Local energies for the Bose–Hubbard model on a graph of six sites and 14 bonds

The bonds ⟨ij⟩ are 1–2, 1–3, 1–4, 1–5, 2–3, 2–4, 2–5, 2–6, 3–4, 3–5, 3–6, 4–5, 4–6, 5–6. N bosons have H = −Σ t(bᵢ†bⱼ + bⱼ†bᵢ) + Σ U nᵢ(nᵢ − 1)/2. Enclose the lowest eigenvalue E₀ for
  (a) N = 2; t = 1; U = 1 on sites 1, 6 and 20 elsewhere
  (b) N = 2; t = 1; U = −1
  (c) N = 2; t = 3 on 2–3, 2–4, 2–5, 3–4, 3–5, 4–5 and 2 elsewhere; U = 1 on sites 1, 6 and 12 elsewhere

Bounds are rounded outwards (lower ones down, upper ones up). Percentages come from the rounded numbers as printed.

(a) Use the symmetric wavefunction ψ of the N positions, labelled by the sites' occupations. A hop from a site with n bosons then carries a factor n. No off-diagonal element is positive, so by Perron–Frobenius some ground state is nonnegative and has every symmetry. Up to the site permutations (2 3 4 5), (1 6) and (2 3), the amplitudes (with their weights) are ψ₁ on 200000 (2), ψ₂ on 110000 (16), ψ₃ on 100001 (2), ψ₄ on 020000 (4), ψ₅ on 011000 (12). The weight w counts the configurations that share an amplitude, times N!/Π nᵢ!. H is symmetric for the squared norm Σ wψ², and ⟨H⟩ = Σ wψ(Hψ)/Σ wψ². On the amplitudes, H acts as
  (Hψ)₁ = ψ₁ − 8ψ₂
  (Hψ)₂ = −ψ₁ − 3ψ₂ − ψ₃ − ψ₄ − 3ψ₅
  (Hψ)₃ = −8ψ₂
  (Hψ)₄ = −4ψ₂ + 20ψ₄ − 6ψ₅
  (Hψ)₅ = −4ψ₂ − 2ψ₄ − 4ψ₅
The row sums are −7, −9, −8, 10, −10, so E₀ ≥ −10 (Gershgorin).

For any positive ψ, the lowest level is a weighted average of the entry-by-entry ratios Hψ/ψ, as the overlap of ψ with that nonnegative ground state shows. So the least ratio is a lower bound (Barta), while ⟨H⟩ is an upper bound. ψ = (5, 5, 5, 2, 5) gives Hψ = (−35, −42, −40, −10, −44), with ratios −7, −8.4, −8, −5, −8.8. The least gives E₀ ≥ −44/5 = −8.8, and ⟨H⟩ = (−350 − 3360 − 400 − 80 − 2640)/(50 + 400 + 50 + 16 + 300) = −3415/408 ≤ −8.3700.

ψ = (11, 13, 13, 5, 14) gives Hψ = (−93, −110, −104, −36, −118), with ratios of about −8.45, −8.46, −8, −7.2, −8.43. The least gives E₀ ≥ −110/13 ≥ −8.4616, and ⟨H⟩ = (−2046 − 22880 − 2704 − 720 − 19824)/(242 + 2704 + 338 + 100 + 2352) = −8029/956 ≤ −8.3985.

ψ = (58, 68, 65, 25, 73) gives Hψ = (−486, −571, −544, −210, −614), with ratios of about −8.38, −8.40, −8.37, −8.4, −8.41. The least gives E₀ ≥ −614/73 ≥ −8.4110, and ⟨H⟩ = (−56376 − 621248 − 70720 − 21000 − 537864)/(6728 + 73984 + 8450 + 2500 + 63948) ≤ −8.4005.

Hence −8.4110 ≤ E₀ ≤ −8.4005, a gap of 0.12% of the trial energy's depth below the best unsymmetrized configuration (at 0). Numerically (uncertified) E₀ ≈ −8.4006, so the lower bound has over 99% of the slack.

(b) Now
  (Hψ)₁ = −ψ₁ − 8ψ₂
  (Hψ)₂ = −ψ₁ − 3ψ₂ − ψ₃ − ψ₄ − 3ψ₅
  (Hψ)₃ = −8ψ₂
  (Hψ)₄ = −4ψ₂ − ψ₄ − 6ψ₅
  (Hψ)₅ = −4ψ₂ − 2ψ₄ − 4ψ₅
The row sums are −9, −9, −8, −11, −10, so E₀ ≥ −11.

ψ = (4, 4, 4, 5, 5) gives Hψ = (−36, −40, −32, −51, −46), with ratios −9, −10, −8, −10.2, −9.2. The least gives E₀ ≥ −51/5 = −10.2, and ⟨H⟩ = (−288 − 2560 − 256 − 1020 − 2760)/(32 + 256 + 32 + 100 + 300) = −1721/180 ≤ −9.5611.

ψ = (6, 6, 5, 8, 7) gives Hψ = (−54, −58, −48, −74, −68), with ratios of about −9, −9.67, −9.6, −9.25, −9.71. The least gives E₀ ≥ −68/7 ≥ −9.7143, and ⟨H⟩ = (−648 − 5568 − 480 − 2368 − 5712)/(72 + 576 + 50 + 256 + 588) = −7388/771 ≤ −9.5823.

ψ = (59, 63, 53, 81, 74) gives Hψ = (−563, −604, −504, −777, −710), with ratios of about −9.54, −9.59, −9.51, −9.59, −9.59. The least gives E₀ ≥ −355/37 ≥ −9.5946, and ⟨H⟩ = (−66434 − 608832 − 53424 − 251748 − 630480)/(6962 + 63504 + 5618 + 26244 + 65712) ≤ −9.5865.

Hence −9.5946 ≤ E₀ ≤ −9.5865, a gap of 0.094% of the trial energy's depth below the best unsymmetrized configuration (at −1). Numerically E₀ ≈ −9.58655, so the lower bound has over 99% of the slack.

(c) Now
  (Hψ)₁ = ψ₁ − 16ψ₂
  (Hψ)₂ = −2ψ₁ − 9ψ₂ − 2ψ₃ − 2ψ₄ − 6ψ₅
  (Hψ)₃ = −16ψ₂
  (Hψ)₄ = −8ψ₂ + 12ψ₄ − 18ψ₅
  (Hψ)₅ = −8ψ₂ − 6ψ₄ − 12ψ₅
The row sums are −15, −21, −16, −14, −26, so E₀ ≥ −26.

ψ = (2, 3, 3, 3, 4) gives Hψ = (−46, −67, −48, −60, −90), with ratios of about −23, −22.33, −16, −20, −22.5. The least gives E₀ ≥ −23, and ⟨H⟩ = (−184 − 3216 − 288 − 720 − 4320)/(8 + 144 + 18 + 36 + 192) = −4364/199 ≤ −21.9296.

ψ = (9, 13, 10, 13, 18) gives Hψ = (−199, −289, −208, −272, −398), with ratios of about −22.11, −22.23, −20.8, −20.92, −22.11. The least gives E₀ ≥ −289/13 ≥ −22.2308, and ⟨H⟩ = (−3582 − 60112 − 4160 − 14144 − 85968)/(162 + 2704 + 200 + 676 + 3888) ≤ −22.0138.

ψ = (39, 56, 41, 54, 77) gives Hψ = (−857, −1234, −896, −1186, −1696), with ratios of about −21.97, −22.04, −21.85, −21.96, −22.03. The least gives E₀ ≥ −617/28 ≥ −22.0358, and ⟨H⟩ = (−66846 − 1105664 − 73472 − 256176 − 1567104)/(3042 + 50176 + 3362 + 11664 + 71148) ≤ −22.0189.

Hence −22.0358 ≤ E₀ ≤ −22.0189, a gap of 0.077% of the trial energy's depth below the best unsymmetrized configuration (at 0). Numerically E₀ ≈ −22.0190, so the lower bound has over 99% of the slack.